Temple's bound for Be₂He₂H₃¹⁴⁺ as a piece of the face-centred cubic lattice

Nuclei 1–7, of charges 1, 4, 2, 1, 4, 2, 1, are fixed at (0,0,1), (0,2,1), (1,1,1), (1,2,0), (1,3,1), (2,2,1) and (3,3,1), in units of 0.8/√2. An electron in ℝ³, at distances r₁, …, r₇ from them, has H = −½Δ − 1/r₁ − 4/r₂ − 2/r₃ − 1/r₄ − 4/r₅ − 2/r₆ − 1/r₇ in atomic units. We enclose its ground energy E from a trial function's mean ⟨H⟩ and variance σ².

Bounds are rounded outwards (lower ones down, upper ones up), and gaps come from the printed numbers. Each basis's ⟨H⟩ and Eckart's numerator are rounded up, and ρ and Eckart's denominator down.

The point group Cs makes the sites within {1,7}, {2,5} and {3,6} equivalent. The distances, which the sums use unrounded, are
site | to 1 | to 2 | to 3 | to 4 | to 5 | to 6 | to 7 | others' charge/distance, summed | ⟨H⟩ in its 1s orbital
1 | 0 | 1.13 | 0.8 | 1.39 | 1.79 | 1.6 | 2.4 | 10.7 | −9.04
2 | 1.13 | 0 | 0.8 | 0.8 | 0.8 | 1.13 | 1.79 | 12.0 | −19.9
3 | 0.8 | 0.8 | 0 | 0.8 | 1.13 | 0.8 | 1.6 | 14.2 | −15.0
4 | 1.39 | 0.8 | 0.8 | 0 | 0.8 | 0.8 | 1.39 | 16.4 | −11.3

The ground state has no node, so the group leaves it unchanged, and all trial functions below are invariant too. If ρ is at most the next level of that symmetry, then ⟨(H−E)(H−ρ)⟩ ≥ 0, so E ≥ ⟨H⟩ − σ²/(ρ − ⟨H⟩) once ⟨H⟩ < ρ. Birman–Schwinger with N Sturmian shells on each of the 7 sites and a bounded tail certifies these floors under the first three such levels:
N | lowest | second | third | time
2 | −29.9 | −21.0 | −18.1 | 50 ms
4 | −22.8 | −16.4 | −13.4 | 70 ms
6 | −21.9 | −15.9 | −13.2 | 0.2 s
8 | −21.7 | −15.8 | −13.1 | 0.8 s
10 | −21.60 | −15.67 | −13.09 | 3.4 s
So take ρ = −15.7.

As a first trial function u, add up
2e^(−1.5rᵢ²) + 10e^(−12rᵢ²) for i = 2,5;
e^(−12rᵢ²) for i = 3,6;
e^(−12r₄²).
With T = −½Δ and V = T − H, normalized u has ⟨T⟩ = 6.29, ⟨V⟩ = 26.53, ‖Tu‖² = 146.6, 2⟨Tu,Vu⟩ = 530.9 and ⟨V²⟩ = 883.1. So ⟨H⟩ is in [−20.25, −20.24] and σ² = ‖Hu‖² − ⟨H⟩² ≈ 146.6 − 530.9 + 883.1 − 409.7, from unrounded integrals, is at most 89.2, which gives E ≥ −20.25 − 89.2/4.54 ≥ −39.9.

Now give each site Gaussians with exponents 0.3×2.5ʲ, j = 0–31 for s, 1–10 for p, 1–6 for d and 2–4 for f, and keep their combinations of that symmetry; the interval integrals take 42 s. Temple uses the Ritz vector, and Lehmann's bound is Temple's maximized over the basis, which grows in j or in angular momentum, whichever gives the smaller σ². The split is the percentage of σ² within 0.03 of a site, from 0.03 to 0.3, and beyond 0.3 (uncertified).
basis | size | ⟨H⟩ | σ² ≤ | split | Temple | Lehmann | its gap/(−E)
s, j≤3 | 16 | −20.38 | 62.5 | 32/53/15 | −33.8 | −29.2 | 41%
s, j≤6 | 28 | −21.14 | 51.6 | 77/16/7 | −30.7 | −26.6 | 25%
s, j≤10 | 44 | −21.17 | 15.2 | 64/12/24 | −24.0 | −23.5 | 11%
s, j≤15 | 64 | −21.180 | 6.55 | 17/26/57 | −22.38 | −22.17 | 4.6%
sp, j≤15 | 174 | −21.503 | 1.42 | 66/7/27 | −21.75 | −21.73 | 1.1%
sp, j≤20 | 194 | −21.5038 | 0.591 | 20/17/63 | −21.606 | −21.586 | 0.38%
spd, j≤20 | 302 | −21.5179 | 0.122 | 79/5/16 | −21.539 | −21.538 | 0.093%
spd, j≤25 | 322 | −21.51790 | 0.0359 | 27/17/56 | −21.5241 | −21.5233 | 0.025%
spdf, j≤25 | 397 | −21.51828 | 0.0122 | 80/7/13 | −21.5204 | −21.5203 | 0.0094%
spdf, j≤31 | 421 | −21.518283 | 0.00314 | 23/26/51 | −21.51883 | −21.51873 | 0.0021%
In the last row Temple's bound is 0.00314/5.82 ≈ 0.00054 under ⟨H⟩, and beats the Sturmian floor −21.60.

Raising the top exponent from 2.7×10⁹ to 6.5×10¹¹ divides σ² by 3.9 and lifts Temple's bound by 0.0016, while the unrounded ⟨H⟩ moves by less than 10⁻⁹. A missing cusp costs variance in proportion to (charge × ψ)² at the site. The best ψ has |ψ| = 0.027 at {1,7}, |ψ| = 2.9 at {2,5}, |ψ| = 0.41 at {3,6} and |ψ| = 0.41 at {4}, which, counting every site, predicts shares of <1%, 99%, <1% and <1%; within 0.03 of the sites, the row spdf, j≤25 has <1%, 99%, 1% and <1%. In the row s, j≤6, Lehmann's vector cuts Temple's error, measured from −21.518283, 1.8-fold although only 68% of it is the wanted state; 25% is the last row's second Ritz state, at −15.6.

Leaving out some of the 421 functions moves the two unrounded bounds as follows:
left out | ⟨H⟩ rises by | Lehmann falls by
j>10 | 0.00012 | 0.58
exponents up to 0.75 | 5.9×10⁻⁶ | 2.3×10⁻⁵
p | 0.014 | 0.11
d | 0.0062 | 0.031
f | 0.00038 | 0.0030
those on {1,7} | 1.7×10⁻⁵ | 0.00020
those on {2,5} | 0.98 | 0.95
those on {3,6} | 0.0094 | 0.0091
those on {4} | 0.0013 | 0.012

With ρ = −21 from N = 2, Temple's last gap would be 0.0061 in place of 0.00054. Ignoring symmetry, ρ couldn't exceed the first excited level, about −18.30 (uncertified), which would widen the gap at least 1.8-fold. Lehmann's method with two levels under ρ = −13.1 gives E ≥ −21.51859. Its floor for the second level of this symmetry, with the second Ritz value, puts that level in [−15.62493, −15.62399], which is [5.8933, 5.8946] above E. By Eckart's inequality, at most (⟨H⟩ − E)/(ρ − E) ≤ 0.00031/5.81 ≤ 5.4×10⁻⁵ of the last Ritz vector's squared norm lies outside the true state. Altogether −21.51859 ≤ E ≤ −21.518283.